Certified bond orders and spin densities of an open chain of 9 sites in the Hubbard model

The nine sites have one orbital each, and the eight bonds are 1–2–…–9. The Hamiltonian is H = −t Σ hᵢⱼ + U Σ nᵢ↑nᵢ↓, where hᵢⱼ = Σσ (c†ᵢσ cⱼσ + h.c.) hops along a bond. Here t = 1 and U = 2, so energies are in units of t.

Consider the lowest state of this finite lattice model with seven electrons and total spin S = Sᶻ = 1/2, or the equal mixture if there are several. We bound its expectation values of 12 local operators X, such as h₁₂, Sᶻ₁, n₁↑n₁↓ and S₁·S₂. A bond's order is ⟨hᵢⱼ⟩/2.

Bounds are rounded outwards (lower ones down, upper ones up, after a tiny safety margin that can shift even round values). Ratios and percentages come from the printed numbers.

The one-electron levels are ±1.902, ±1.618, ±1.176, ±0.618 and 0, so seven free electrons leave an open shell, with one in the orbital at −0.618. Site by site, the frontier orbital is (0.43, 0.26, −0.26, −0.43, 0, 0.43, 0.26, −0.26, −0.43) at −0.618. A Lanczos vector of spin 1/2 over 10,584 determinants shows that the lowest doublet has ⟨H⟩ ≤ −7.8526, against −7.3732 for the best determinant found, a correlation energy of 0.4794. So that doublet's ⟨X⟩ lies between the least and greatest values over all moments that obey its ceiling on ⟨H⟩, make ⟨A†B⟩ a positive semidefinite matrix, and have ⟨A†Z⟩ = 0 for Z = Σnᵢ − 7 and the total Sᶻ − 1/2 and S⁺. They are also invariant under the symmetry (1↔9, 2↔8, 3↔7, 4↔6). A and B run over 1, cᵢσ, nᵢ, nᵢ↑nᵢ↓, cᵢ↑cᵢ↓ and the spins Sᵢ and the families below, together with adjoints, spin-rotated images and i ↔ j.

level | added | moments | ⟨H⟩ ≥ | room under the ceiling | room/correlation energy | seconds for all X
1 | nᵢ↓cᵢ↑ on the 9 sites | 375 | −8.2649 | 0.4123 | 86% | 3.8
2 | Sᶻᵢcⱼ↑ + S⁻ᵢcⱼ↓ on the 8 bonds | 723 | −8.0036 | 0.1510 | 31% | 12
3 | Sᶻᵢcₖ↑ + S⁻ᵢcₖ↓ on the 7 pairs i, k two bonds apart; c†ⱼ↓cᵢ↑cᵢ↓ on the 8 bonds | 1863 | −7.9461 | 0.0935 | 20% | 86
4 | stationarity conditions, ⟨[H, A†B]⟩ = 0, true of any eigenstate, for A and B of the form cᵢ↑ or nᵢ↓cᵢ↑ | 1951 | −7.9334 | 0.0808 | 17% | 100

Each end of each interval on ⟨X⟩ has its own verified certificate.

X | free electrons | level 1 | level 2 | level 3 | level 4 | symmetry-averaged trial state
h₁₂ | 1.432 | [0.82, 1.74] | [1.03, 1.60] | [1.102, 1.549] | [1.198, 1.446] | 1.364
h₂₃ | 1.201 | [0.51, 1.52] | [0.84, 1.41] | [0.903, 1.349] | [1.007, 1.212] | 1.130
h₃₄ | 1.141 | [0.59, 1.57] | [0.77, 1.39] | [0.865, 1.335] | [0.956, 1.220] | 1.105
h₄₅ | 1.231 | [0.65, 1.39] | [0.89, 1.34] | [0.956, 1.298] | [1.022, 1.225] | 1.158
h₁₂ − h₃₄ | 0.291 | [−0.46, 0.89] | [−0.21, 0.67] | [−0.113, 0.567] | [0.032, 0.438] | 0.259
Sᶻ₁ | 0.090 | [−0.20, 0.34] | [−0.08, 0.30] | [−0.031, 0.260] | [0.028, 0.198] | 0.128
Sᶻ₂ | 0.035 | [−0.21, 0.26] | [−0.14, 0.17] | [−0.106, 0.135] | [−0.032, 0.068] | 0.008
Sᶻ₅ | 0.000 | [−0.24, 0.37] | [−0.21, 0.23] | [−0.190, 0.170] | [−0.114, 0.095] | −0.033
n₁↑n₁↓ | 0.088 | [−0.001, 0.179] | [0.005, 0.132] | [0.011, 0.113] | [0.031, 0.070] | 0.055
n₂↑n₂↓ | 0.215 | [−0.01, 0.28] | [0.041, 0.215] | [0.055, 0.193] | [0.085, 0.139] | 0.125
S₁·S₂ | −0.187 | [−0.60, 0.60] | [−0.41, −0.11] | [−0.369, −0.142] | [−0.328, −0.190] | −0.263
S₃·S₄ | −0.117 | [−0.60, 0.60] | [−0.32, −0.02] | [−0.276, −0.059] | [−0.249, −0.080] | −0.155

Level 4 proves that ⟨h₁₂⟩ > ⟨h₃₄⟩, that the interaction lowers ⟨n₁↑n₁↓⟩ and that the interaction lowers ⟨S₁·S₂⟩. No level proves that the spin density on site 5 is negative, as in the trial state. Subtracting level 4's intervals of h₁₂ and h₃₄ would give [−0.022, 0.490], 1.26 times as wide as bounding the difference itself. Stationarity narrows the intervals by 22% for S₃·S₄ up to 62% for n₁↑n₁↓.

A worse trial state raises the ceiling. At level 3 the interval for h₃₄ then grows like this:

ceiling raised by | room | interval | width/√room
0 | 0.0935 | [0.865, 1.335] | 1.5
0.09 | 0.1835 | [0.763, 1.420] | 1.5
0.3 | 0.3935 | [0.592, 1.548] | 1.5
1 | 1.0935 | [0.205, 1.775] | 1.5

From the first row to the third, the width goes as the room to the power 0.49, near the ½ expected if the least energy at fixed ⟨X⟩ is quadratic in ⟨X⟩.